Gap of an Ising-like XXZ ferromagnet on the honeycomb lattice with a site on every edge

Spins ½ sit on the honeycomb lattice with a site on every edge (each corner site has 3 neighbours; each edge site has 2 neighbours). H sums a term h over the bonds: P + 3Q, where P projects on |↑↑⟩ − |↓↓⟩ and Q on the singlet. Bound the least nonzero level Δ in the limit of large tori.

All bounds are rounded outwards (lower ones down, upper ones up). The percentage width comes from the printed bounds.

In Pauli matrices, h = 1 − XX′ − (1/2)YY′ − (1/2)ZZ′. The two uniform products of |↑⟩ ± |↓⟩ have zero energy, and overlap by 0 per site.

Upper bounds. Call one ground state's spin 0 and the orthogonal spin 1. Then h gives 01 the energy 2, with amplitude −1 for 01 ↔ 10. Waves of a few flips become orthogonal to both ground states on large tori. One flip spread evenly over all sites costs 12/5 × 1 = 12/5. The normalized uniform waves of one flip on corner sites and one flip on edge sites have the matrix [[6,−√6], [−√6,4]], whose lowest level gives Δ ≤ 2.36. The best one-flip Bloch wave found gives Δ ≤ 2.36.

Lower bounds come from H² ≥ γH. In H², products of disjoint bonds are ≥ 0, and adjacent ones obey {h,h′} ≥ −c(h + h′), with c set by the worse parity sector of three spins:
on ↑↑↑, ↓↓↑, ↓↑↓, ↑↓↓: h + h′ = [[2,−1,0,−1], [−1,4,−3,0], [0,−3,6,−3], [−1,0,−3,4]]/2, {h,h′} = [[1,−2,3,−2], [−2,3,−6,5], [3,−6,9,−6], [−2,5,−6,3]]/2, c = 1/2
Also h ≤ h² ≤ 3h. So each bond is left with γ = 1 − 3 × 1/2 ≈ −0.50, which proves nothing.

Knabe's argument squares the star of bonds at each site, which counts each adjacent pair once and each h² twice. The star of 3 at corner sites has gap 4 − √7 ≥ 1.354 and the star of 2 at edge sites has gap 3 − √3 ≥ 1.267. Then each bond is left with γ = 1.354 + 1.267 − 3 ≈ −0.38, which proves nothing.

A semidefinite program instead splits H² − γH, sharing out its nearby products and each P and Q among clusters so that every cluster's operator is ≥ 0:
clusters added | shapes so far | unknown weights | Δ ≥ | seconds
three connected sites | 2 | 4 | 0.999 | 0.01
a site with its neighbours and all their mutual bonds | 3 | 7 | 1.39 | 0.02
all connected sets of 4 | 4 | 16 | 1.71 | 0.03
all connected sets of 5 | 7 | 42 | 1.77 | 0.08
Without the products of disjoint bonds, the last row would give 1.43.

So 1.77 ≤ Δ ≤ 2.36, a width of 25% of the upper bound.